Ground-state bootstrap of two planar rotors with ferromagnetic coupling

The angles φⱼ have period 2π, and nⱼ = −i ∂/∂φⱼ has no cut-off. H = n₁² + n₂² + V, with
  V = −2 cos φ₁ − 2 cos φ₂ + 2 cos 2φ₁ − 0.5 cos(φ₁ − φ₂) + 2 cos 2φ₂.
Bound the ground energy E₀ on both sides.

Bounds, including derived ones, are rounded outwards (lower ones down, upper ones up). Gaps and growth factors come from the printed numbers.

The ground state is invariant under (φ₁, φ₂) → (−φ₁, −φ₂) and (φ₁, φ₂) → (φ₂, φ₁). For an angle θ, write i[H, θ] = 2κm with [θ, m] = i, and V′ = i[m, V]. The stationarity of m sin tθ is the recursion 2κt⟨m cos tθ m⟩ = ⟨V′ sin tθ⟩ − ½κt³⟨cos tθ⟩. For instance, at t = 1:
  θ = 2φ₁: κ = 4, m = 0.5n₁, V′ = sin φ₁ − 2 sin 2φ₁ + 0.25 sin(φ₁ − φ₂)
    ⟨m cos θ m⟩ = (−8 + 4⟨cos φ₁⟩ − 16⟨cos 2φ₁⟩ + ⟨cos(φ₁ + φ₂)⟩ − 4⟨cos 3φ₁⟩ + 8⟨cos 4φ₁⟩ − ⟨cos(3φ₁ − φ₂)⟩)/64
  θ = φ₁: κ = 1, m = n₁, V′ = 2 sin φ₁ − 4 sin 2φ₁ + 0.5 sin(φ₁ − φ₂)
    ⟨m cos θ m⟩ = 0.5 − 1.25⟨cos φ₁⟩ + 0.125⟨cos φ₂⟩ − 0.5⟨cos 2φ₁⟩ + ⟨cos 3φ₁⟩ − 0.125⟨cos(2φ₁ − φ₂)⟩
  θ = φ₁ − φ₂: κ = 2, m = 0.5n₁ − 0.5n₂, V′ = sin φ₁ − sin φ₂ − 2 sin 2φ₁ + 0.5 sin(φ₁ − φ₂) + 2 sin 2φ₂
    ⟨m cos θ m⟩ = (1 + 2⟨cos φ₁⟩ + 2⟨cos φ₂⟩ − 8⟨cos(φ₁ + φ₂)⟩ − 4⟨cos(φ₁ − φ₂)⟩ − 2⟨cos(2φ₁ − φ₂)⟩ − 2⟨cos(φ₁ − 2φ₂)⟩ + 4⟨cos(3φ₁ − φ₂)⟩ − ⟨cos(2φ₁ − 2φ₂)⟩ + 4⟨cos(φ₁ − 3φ₂)⟩)/16

For a real periodic F, H is the local energy ε = (H exp F)/exp F plus a positive form in the operators ∂ⱼ − ∂ⱼF. Take
  F = 0.6 cos φ₁ + 0.6 cos φ₂ − 0.34 cos 2φ₁ + 0.09 cos(φ₁ − φ₂) − 0.34 cos 2φ₂
  ∂₁F = −0.6 sin φ₁ + 0.68 sin 2φ₁ − 0.09 sin(φ₁ − φ₂)
  ∂₂F = −0.6 sin φ₂ + 0.09 sin(φ₁ − φ₂) + 0.68 sin 2φ₂
  ε = −0.8305 − 1.046 cos φ₁ − 1.046 cos φ₂ + 0.82 cos 2φ₁ + 0.1224 cos(φ₁ + φ₂) − 0.32 cos(φ₁ − φ₂) + 0.82 cos 2φ₂ − 0.408 cos 3φ₁ + 0.054 cos(2φ₁ − φ₂) + 0.054 cos(φ₁ − 2φ₂) − 0.408 cos 3φ₂ + 0.2312 cos 4φ₁ − 0.0612 cos(3φ₁ − φ₂) + 0.0081 cos(2φ₁ − 2φ₂) − 0.0612 cos(φ₁ − 3φ₂) + 0.2312 cos 4φ₂
A sum of squares proves ε ≥ −2.46, so E₀ ≥ −2.46.

At level L, an operator O combines products of up to L of V's exponentials, and of up to L − 1 with one nⱼ. Every state has ⟨O†O⟩ ≥ 0, and the ground state is stationary and has ⟨O†[H, O]⟩ ≥ 0 too. The least and greatest ⟨H⟩ that they allow bound E₀, by exactly checked semidefinite duals. The gap is from the lower bound to the best trial energy, relative to the energy gained from V, −E₀ ≈ 2.00.

L | operators | lower, from ⟨O†O⟩ alone | lower | upper | gap | seconds
1 | 13 | −2.35 | −2.19 | none | 0.097 | 0.1
2 | 59 | −2.019 | −2.0001 | −1.32 | 0.0018 | 0.7
3 | 153 | −2.0000 | −1.9965410 | −1.60 | 1.9×10⁻⁶ | 12

Trial states give E₀ ≤ −1.933 (a product state) and E₀ ≤ −1.9965373 (all |nⱼ| ≤ 15). With constraints left out at level 2:

restriction | lower | distance from the best trial energy grows by
no exponential multiplies an nⱼ | −2.039 | ×12
⟨O†[H, O]⟩ ≥ 0 only at level 1, stationarity kept | −2.016 | ×5.5
no product of two exponentials | −2.036 | ×11
no new operator uses 2φ₁ or 2φ₂ | −2.055 | ×16
no new operator uses φ₁ − φ₂ | −2.0027 | ×1.7

The constraints bound other means too. The last two columns are uncertified.

mean of | certified at level 2, with ⟨H⟩ ≤ the trial energy | an optimum of ⟨O†O⟩ ≥ 0 at level 1 | product state
cos(φ₁ − φ₂) | [0.420, 0.490] | 0.54 | 0.22
cos 2φ₁ | [−0.200, −0.170] | −0.34 | −0.15
cos φ₁ | [0.437, 0.461] | 0.37 | 0.47
n₁² | [0.359, 0.405] | 0.38 | 0.33
n₁n₂ | [−0.065, −0.049] | −0.019 | 0 within 10⁻⁴

O = −sin φ₁ − sin φ₂ + 0.1 sin 2φ₁ + 0.1 sin 2φ₂ has zero mean, ⟨O[H, O]⟩ ≤ 0.746 and ⟨O²⟩ ≥ 1.427, so E₁ − E₀ ≤ 0.523 (diagonalization gives 0.433). The harmonic approximation min V + ½Σω, with min V ≈ −5 and ω ≈ 3.87, 4.12, gives −1.005, which is provably too high.